Temple–Kato bounds from the top down for a linear rotor in an axial field

(a) A linear rotor has H = L² + V with V = (1/4) cos²θ + (1/4) cos³θ, in units of its rotational constant. E₀ < E₁ < … are its levels with L_z = 2. Starting from a crude lower bound on E₂, enclose E₁ and then E₀.
(b) As in (a), with V = cos²θ + (1/4) cos³θ.
(c) As in (a), with V = 4 cos²θ + (1/4) cos³θ.

Bounds are rounded outwards (lower ones down, upper ones up), and energy variances are rounded up. Gaps and percentages come from the rounded numbers as printed.

(a) Writing ψ = f(θ) sin²θ e^(2iϕ) turns H into −∇² + V on f, where ∇²f = f″ + 5f′ cot θ, with weight sin⁵θ, and V gains the constant 6. With c = cos θ ∈ [−1, 1] and the constant 6 included, V = c³/4 + c²/4 + 6.

Without V, level n is n(n + 5). Since
  V − 6 = c³/4 + c²/4 = (1/4)c²(c + 1) ≥ 0
min–max gives E₂ ≥ 14 + 6 = 20.

Write η for a state's mean energy and σ² for its variance. For χ = c, (H − 12)χ = c⁴/4 + c³/4. Averaging over the normalized measure, ⟨cⁿ⁺²⟩/⟨cⁿ⟩ = (n + 1)/(n + 7) and odd moments vanish, so ⟨c²⟩ = 1/7, ⟨c⁴⟩ = 1/21, ⟨c⁶⟩ = 5/231 and ⟨c⁸⟩ = 5/429. Then
  ‖χ‖² = ⟨c²⟩ = 1/7
  (χ, (H − 12)χ) = ⟨c⁵/4 + c⁴/4⟩ = 1/84
  ‖(H − 12)χ‖² = ⟨c⁸/16 + c⁷/8 + c⁶/16⟩ = 5/6864 + 5/3696 = 25/12012
so η₁ = 12 + (1/84)/(1/7) = 145/12 and σ₁² = (25/12012)/(1/7) − (1/12)² = 157/20592. As (H − E₁)(H − 20) ≥ 0, E₁ ≥ 145/12 − (157/20592)/(20 − 145/12) > 12.08237.

Now E₁ ≥ 12 serves in Temple's inequality for the lowest level. For f = 1, (H − 6)f = c³/4 + c²/4. With the same moments,
  (f, (H − 6)f) = ⟨c³/4 + c²/4⟩ = 1/28
  ‖(H − 6)f‖² = ⟨c⁶/16 + c⁵/8 + c⁴/16⟩ = 5/3696 + 1/336 = 1/231
so η = 6 + 1/28 = 169/28 and σ² = 1/231 − (1/28)² = 79/25872. Thus E₀ ≥ 169/28 − (79/25872)/(12 − 169/28) = 33260/5511 > 6.03520.

Since E₀ ≤ 169/28, also (H − 169/28)(H − E₁) ≥ 0, and χ gives Kato's E₁ ≤ 145/12 + (157/20592)/(145/12 − 169/28) < 12.08460.

So 6.03520 ≤ E₀ ≤ 6.03572, a gap of 0.0086% of the height above the bottom of the well. Numerically (uncertified) E₀ ≈ 6.035417. On the same scale the lower bound misses it by 0.0036%, and the upper by 0.0050%. The interval 12.08237 ≤ E₁ ≤ 12.08460, around the numerical 12.082897, is 0.037% of the numerical spacing.

(b) With c = cos θ ∈ [−1, 1] and the constant 6 included, V = c³/4 + c² + 6.

Without V, level n is n(n + 5). Since
  V − 6 = c³/4 + c² = c²(c/4 + 1) ≥ 0
min–max gives E₂ ≥ 14 + 6 = 20.

For χ = c, (H − 12)χ = c⁴/4 + c³. Averaging over the normalized measure, ⟨cⁿ⁺²⟩/⟨cⁿ⟩ = (n + 1)/(n + 7) and odd moments vanish, so ⟨c²⟩ = 1/7, ⟨c⁴⟩ = 1/21, ⟨c⁶⟩ = 5/231 and ⟨c⁸⟩ = 5/429. Then
  ‖χ‖² = ⟨c²⟩ = 1/7
  (χ, (H − 12)χ) = ⟨c⁵/4 + c⁴⟩ = 1/21
  ‖(H − 12)χ‖² = ⟨c⁸/16 + c⁷/2 + c⁶⟩ = 5/6864 + 5/231 = 1075/48048
so η₁ = 12 + (1/21)/(1/7) = 37/3 and σ₁² = (1075/48048)/(1/7) − (1/3)² = 937/20592. As (H − E₁)(H − 20) ≥ 0, E₁ ≥ 37/3 − (937/20592)/(20 − 37/3) > 12.3273.

Now E₁ ≥ 49/4 serves in Temple's inequality for the lowest level. For f = 1, (H − 6)f = c³/4 + c². With the same moments,
  (f, (H − 6)f) = ⟨c³/4 + c²⟩ = 1/7
  ‖(H − 6)f‖² = ⟨c⁶/16 + c⁵/2 + c⁴⟩ = 5/3696 + 1/21 = 181/3696
so η = 6 + 1/7 = 43/7 and σ² = 181/3696 − (1/7)² = 739/25872. Thus E₀ ≥ 43/7 − (739/25872)/(49/4 − 43/7) > 6.1381.

Since E₀ ≤ 43/7, also (H − 43/7)(H − E₁) ≥ 0, and χ gives Kato's E₁ ≤ 37/3 + (937/20592)/(37/3 − 43/7) < 12.3407.

So 6.1381 ≤ E₀ ≤ 6.1429, a gap of 0.078% of the height above the bottom of the well. Numerically (uncertified) E₀ ≈ 6.14078. On the same scale the lower bound misses it by 0.044%, and the upper by 0.035%. The interval 12.3273 ≤ E₁ ≤ 12.3407, around the numerical 12.33081, is 0.22% of the numerical spacing.

(c) With c = cos θ ∈ [−1, 1] and the constant 6 included, V = c³/4 + 4c² + 6.

Without V, level n is n(n + 5). Since
  V − 6 = c³/4 + 4c² = c²(c/4 + 4) ≥ 0
min–max gives E₂ ≥ 14 + 6 = 20.

For χ = c, (H − 13)χ = c⁴/4 + 4c³ − c. Averaging over the normalized measure, ⟨cⁿ⁺²⟩/⟨cⁿ⟩ = (n + 1)/(n + 7) and odd moments vanish, so ⟨c²⟩ = 1/7, ⟨c⁴⟩ = 1/21, ⟨c⁶⟩ = 5/231 and ⟨c⁸⟩ = 5/429. Then
  ‖χ‖² = ⟨c²⟩ = 1/7
  (χ, (H − 13)χ) = ⟨c⁵/4 + 4c⁴ − c²⟩ = 4/21 − 1/7 = 1/21
  ‖(H − 13)χ‖² = ⟨c⁸/16 + 2c⁷ + 16c⁶ − c⁵/2 − 8c⁴ + c²⟩ = 5/6864 + 80/231 − 8/21 + 1/7 = 1745/16016
so η₁ = 13 + (1/21)/(1/7) = 40/3 and σ₁² = (1745/16016)/(1/7) − (1/3)² < 0.652. As (H − E₁)(H − 20) ≥ 0, E₁ ≥ 40/3 − 0.652/(20 − 40/3) > 13.23553.

Now E₁ ≥ 13 serves in Temple's inequality for the lowest level. For f = 1 − c²/4, (H − 7)f = −c⁵/16 − c⁴ + c³/4 + 3c²/4 − 1/2. With ⟨c¹⁰⟩ = 1/143 as well,
  ‖f‖² = ⟨c⁴/16 − c²/2 + 1⟩ = 1/336 − 1/14 + 1 = 313/336
  (f, (H − 7)f) = ⟨c⁷/64 + c⁶/4 − c⁵/8 − 19c⁴/16 + c³/4 + 7c²/8 − 1/2⟩ = 5/924 − 19/336 + 1/8 − 1/2 = −75/176
  ‖(H − 7)f‖² = ⟨c¹⁰/256 + c⁹/8 + 31c⁸/32 − 19c⁷/32 − 23c⁶/16 + 7c⁵/16 + 25c⁴/16 − c³/4 − 3c²/4 + 1/4⟩ = 1/36608 + 155/13728 − 115/3696 + 25/336 − 3/28 + 1/4 = 151805/768768
so η = 7 + (−75/176)/(313/336) = 22526/3443 and σ² = (151805/768768)/(313/336) − (1575/3443)² < 0.00272. Thus E₀ ≥ 22526/3443 − 0.00272/(13 − 22526/3443) > 6.54212.

Since E₀ ≤ 22526/3443, also (H − 22526/3443)(H − E₁) ≥ 0, and χ gives Kato's E₁ ≤ 40/3 + 0.652/(40/3 − 22526/3443) < 13.42935.

So 6.54212 ≤ E₀ ≤ 6.54256, a gap of 0.0067% of the height above the bottom of the well. Numerically (uncertified) E₀ ≈ 6.542366. On the same scale the lower bound misses it by 0.0038%, and the upper by 0.0030%. The interval 13.23553 ≤ E₁ ≤ 13.42935, around the numerical 13.297963, is 2.9% of the numerical spacing.